The spin of seven strongly repelling electrons on an eight-dot piece of the triangular lattice

The dots, with one orbital each, lie on a triangular grid:

 1   2   3
   4   5   6
     7   8

The 14 nearest-neighbour bonds are 1–2–3, 4–5–6, 7–8, 1–4, 2–4, 2–5, 3–5, 3–6, 4–7, 5–7, 5–8 and 6–8. The Hamiltonian is H = −t Σ hᵢⱼ + U Σ nᵢ↑nᵢ↓, where hᵢⱼ = Σσ (c†ᵢσ cⱼσ + h.c.) hops along a bond. Here t = 1, so energies are in units of t.

This finite Hubbard model holds seven electrons, and E(S) is its lowest energy with total spin S. Which spin does the ground state have at large U, and from which U on can that be proved?

Each U that suffices for the proof is rounded up, as are bounds marked ≤. Ratios come from the printed numbers.

The one-electron levels are −3.78422, −1.60874, −1, 0.28145, 1, 1.26275, 1.84875 and 2. The fully polarized state fills the lowest seven, for an energy of −2.0000 at any U. There is one hole, and the product of the matrix elements −t is negative around the loop through dots 1, 2 and 4, so Nagaoka's sign condition fails. Let T be the hopping, P project on states with no doubly occupied dot, and Q = 1 − P. At U = ∞ only PTP is left.

S | multiplets in P | in Q | lowest of T | lowest of PTP
1/2 | 112 | 2240 | −12.5045 | −3.1216
3/2 | 112 | 1232 | −10.5045 | −3.0219
5/2 | 48 | 168 | −7.6330 | −2.8213
7/2 | 8 | 0 | −2.0000 | −2.0000

The doublet wins at U = ∞, and since that state feels no repulsion, its energy E* ≈ −3.1216 is an upper bound at every U. For another spin, let γ be the height of PTP above E*, and κ the depth of T below E*, so that Q(H − E*)Q ≥ U − κ. With B = QTP, the Schur complement shows that this spin lies above E* once U > κ + ‖B(PTP − E*)⁻¹B†‖, and more crudely once U > κ + ‖B‖²/γ. For S = 3/2 the crude value is about 7.3829 + 25.16/0.0997. Keeping all of QHQ gives the exact U at which the spin passes E*. Each value is rounded up and verified (1.9 s in all), and covers every larger U. S = 7/2 has no states in Q, and stays above E*.

S | κ | γ | ‖B‖² | U that suffices: crude | with the resolvent | with all of QHQ
3/2 | 7.3829 | 0.0997 | 25.16 | 260 | 255 | 246
5/2 | 4.5114 | 0.3003 | 17.02 | 61.2 | 60.4 | 54.7

So the ground state is a doublet for every U ≥ 246. The crude test asks for 1.06 times that, and the resolvent for 1.04 times. The doublet's own energy is lower at finite U, and an upper bound found at one U holds for all smaller U. Using it in place of E* extends the proof a step at a time.

from U | E(1/2) ≤ | first other spin to reach it | proved down to U
246 | −3.2355 | 3/2 | 115
115 | −3.3645 | 3/2 | 71
71 | −3.5134 | 3/2 | 49.2
49.2 | −3.6841 | 3/2 | 36.2
36.2 | −3.8808 | 3/2 | 27.6
27.6 | −4.1085 | 3/2 | 21.5
21.5 | −4.3739 | 3/2 | 17
17 | −4.6819 | 3/2 | 13.5

Together these prove S = 1/2 for all U ≥ 13.5, where we stop. Uncertified values of E(S) − E*, for the spins that depend on U, are:

U | S = 1/2 | S = 3/2 | S = 5/2
10 | −2.511 | −2.029 | −1.149
20 | −1.341 | −1.062 | −0.486
50 | −0.554 | −0.384 | −0.027
100 | −0.279 | −0.144 | 0.135
200 | −0.140 | −0.023 | 0.217
500 | −0.056 | 0.051 | 0.267
1000 | −0.028 | 0.075 | 0.284

Other electron numbers N < 8 go the same way.

N | E* | other S | κ | γ | ‖B‖² | U with the resolvent | with all of QHQ
2 | −6.3185 (S = 0) | 1 | −0.9255 | 0.9255 | 0.00 | 0 | 0
3 | −7.1505 (S = 1/2) | 3/2 | −0.7575 | 0.7575 | 0.00 | 0 | 0
4 | −7.2656 (S = 1) | 0 | 3.5203 | 0.1686 | 25.07 | 109 | 102
4 | the same | 2 | −1.1541 | 1.1541 | 0.00 | 0 | 0
5 | −6.7374 (S = 1/2) | 3/2 | 3.1583 | 0.3215 | 18.78 | 56.2 | 50.1
5 | the same | 5/2 | −1.6259 | 1.6259 | 0.00 | 0 | 0
6 | −5.2752 (S = 0) | 1 | 6.2293 | 0.1277 | 25.99 | 199 | 191
6 | the same | 2 | 3.6205 | 0.5351 | 18.04 | 35.8 | 30.1
6 | the same | 3 | −1.4264 | 1.4264 | 0.00 | 0 | 0